Heat-bath dynamics of the paths of a 4-state Markov chain

A doubly infinite sequence of the letters a, b, c, d is a stationary Markov chain, whose transition matrix is [[1,0,1,2], [3,0,1,0], [1,1,1,1], [0,2,1,1]]/4. At rate 1 each site is redrawn given all the others. Bound the generator's gap Δ in equilibrium.

All bounds are rounded outwards (lower ones down, upper ones up). The percentage width comes from the printed bounds, as does the percentage after “at least”, which is rounded down.

Minus the generator is H = Σhᵢ, with projectors hᵢ = 1 − (conditional average over site i). In each context, with a dot for that site, the odds of a:b:c:d are
1:0:1:0 in a·a
0:0:1:4 in a·b
1:0:1:2 in a·c
2:0:1:2 in a·d
3:0:1:0 in b·a b·c
6:0:1:0 in b·d
1:3:1:0 in c·a
0:0:1:2 in c·b d·b
1:1:1:1 in c·c
2:0:1:1 in c·d
0:6:1:0 in d·a
0:2:1:1 in d·c
0:0:1:1 in d·d
Elsewhere its value is forced.
The moves connect all fillings of 2 or more sites, so only constants are invariant.

Path coupling gives Δ ≥ κ if a one-site difference between two copies always heals faster, by κ, than it spreads. The same update rule extends to forbidden configurations, so the copies may pass through those. The difference heals at rate 1, and spreads at the total variation by which it shifts a neighbour's law. When the site beyond is a, b, c, d, that is:
difference | left | right | worst total
a/b | 4/5, 3/4, 4/5, 6/7 | 1/4, 4/5, 1/2, 16/35 | 58/35
a/c | 1/2, 0, 7/20, 5/14 | 3/5, 2/15, 1/4, 3/20 | 11/10
a/d | 2/5, 3/28, 3/5, 6/7 | 6/7, 2/15, 1/2, 2/5 | 12/7
b/c | 3/10, 3/4, 1/2, 1/2 | 3/5, 2/3, 1/2, 5/14 | 17/12
b/d | 2/5, 6/7, 1/2, 1/6 | 6/7, 2/3, 3/4, 6/7 | 12/7
c/d | 3/20, 3/28, 1/4, 1/2 | 9/35, 0, 1/4, 1/2 | 1
So κ = 1 − 12/7 = −5/7, which fails.

H² is H plus anticommutators, and only nearby ones can be negative. They obey {hᵢ,hⱼ} ≥ −c(hᵢ + hⱼ), with c the largest canonical correlation below 1 between the two sites, given the rest. The leading cases, one for each nonzero value:
context | joint weights | c²
a··a | [[1,0,1,0], [0,0,0,0], [1,3,1,0], [0,12,2,0]] | 1400x² − 563x + 3 = 0, x = 0.3967
a··c | [[1,0,1,2], [0,0,0,0], [1,1,1,1], [0,4,2,2]] | 400x² − 120x + 3 = 0, x = (3 + √6)/20
b··a | [[3,0,3,0], [0,0,0,0], [1,3,1,0], [0,0,0,0]] | 9/20
c··a | [[1,0,1,0], [3,0,1,0], [1,3,1,0], [0,6,1,0]] | 2800x² − 1777x + 57 = 0, x = 0.6008
c··c | [[1,0,1,2], [3,0,1,0], [1,1,1,1], [0,2,1,1]] | 480x² − 284x + 33 = 0, x = 0.4328
c··d | [[2,0,1,2], [6,0,1,0], [2,0,1,1], [0,0,1,1]] | 400x² − 142x + 3 = 0, x = 0.3324
d··a | [[0,0,0,0], [6,0,2,0], [1,3,1,0], [0,6,1,0]] | 1960x² − 1281x + 1 = 0, x = 0.6528
d··b | [[0,0,0,0], [0,0,2,0], [0,0,1,2], [0,0,1,2]] | 1/3
d··c | [[0,0,0,0], [6,0,2,0], [1,1,1,1], [0,2,1,1]] | 336x² − 200x + 3 = 0, x = (25 + √562)/84
d··d | [[0,0,0,0], [12,0,2,0], [2,0,1,1], [0,0,1,1]] | 784x² − 345x + 1 = 0, x = 0.4371
So c ≤ 0.808: H² ≥ (1 − 2c)H has coefficient −0.616 and fails.

The transfer matrix on a, b, c, d is [[1,0,1,2], [3,0,1,0], [1,1,1,1], [0,2,1,1]]/4. From x(x − 1)(4x² + x + 1) = 0 its top eigenvalue is 1, with left vector (27, 19, 24, 26) and right (1, 1, 1, 1). So P(aa) = 9/128, P(ac) = 9/128, P(ad) = 9/64, P(ba) = 19/128, P(bc) = 19/384, P(ca) = 1/16, P(cb) = 1/16, P(cc) = 1/16, P(cd) = 1/16, P(db) = 13/96, P(dc) = 13/192, P(dd) = 13/192.

Upper bounds. A test function Σₓe^(ikx)uₓ gives Δ ≤ f/S, its Dirichlet form over its variance, per site. Below, [w] is 1 where the string w occurs and 0 elsewhere. For u = [b] at k = 2π/3, f sums probability × rate × |change|² over one direction of each move that contributes: c(b→a)a 3/64 × 1/5 × 1; c(b→a)c 1/64 × 1/4 × 1; c(c→b)a 1/64 × 3/5 × 1; c(c→b)c 1/64 × 1/4 × 1; c(d→b)c 1/64 × 1/4 × 1; d(c→b)a 13/768 × 6/7 × 1; d(c→b)c 13/768 × 1/2 × 1; d(d→b)c 13/768 × 1/2 × 1. S is the Fourier sum of the covariances at all distances, and both come from unrounded values. The best few distinct bounds from each length of string, with k the best multiple of π/2 or π/3 for each u:
u | mean | covariance at distance 0, 1, … | k | S | f | Δ ≤
[b] | 19/96 | 1463/9216, −361/9216, −247/9216 | 2π/3 | 133/512 | 13/210 | 0.239
[a] − [b] | 1/12 | 17/36, −49/576, −223/2304 | 2π/3 | 107/144 | 0.2005 | 0.270
[a] − [d] | 1/96 | 5087/9216, −25/9216, −1267/9216 | π/2 | 6769/7680 | 0.300 | 0.341
[b] − [d] | −7/96 | 4271/9216, −673/9216, −889/9216 | 2π/3 | 3289/4608 | 0.206 | 0.289
[ba] | 19/128 | 0.126, −361/16384, −361/16384 | 2π/3 | 1615/8192 | 0.0624 | 0.317
[db] | 13/96 | 1079/9216, −169/9216, −169/9216 | 2π/3 | 91/512 | 0.0672 | 0.379
Optimizing u on 2, 3, 4, 5 sites (8, 26, 81, 254 parameters, 0.4 s) gives Δ ≤ 0.140, 0.128, 0.127, 0.127 at k = 7π/12.

Lower bounds. Let εₘ be the least nonzero level of m consecutive terms with the worst fixed boundary. Terms more than 1 apart commute, so their products are ≥ 0, and ‖h‖ ≤ 1. Squaring the block and adding its translates, as Knabe did, then gives Δ ≥ (mεₘ − 1)/(m − 1), which no length below makes positive. Gosset and Mozgunov's weights j(m + 1 − j) on the terms give (35/32)(ε₅ − 1/7) at m = 5. A semidefinite program also finds a γ for which H² − γH splits into positive m-term pieces and positive distant products, so Δ ≥ γ.
m | largest matrix | εₘ ≥ | that boundary | Gosset–Mozgunov | unknowns in the program | γ | seconds
2 | 12 | 0.1920 | d…a | none | 30 | fails (≈ −0.20) | 0.06
3 | 38 | 0.1834 | d…d | none | 417 | 0.0709 | 0.3
4 | 119 | 0.1531 | d…a | none | 4491 | 0.113 | 20
5 | 373 | 0.1461 | d…d | 0.00354 | – | not run | 0.4

So 0.113 ≤ Δ ≤ 0.127, a width of 11% of the upper bound. The level ε₅ exceeds Δ by at least 15%.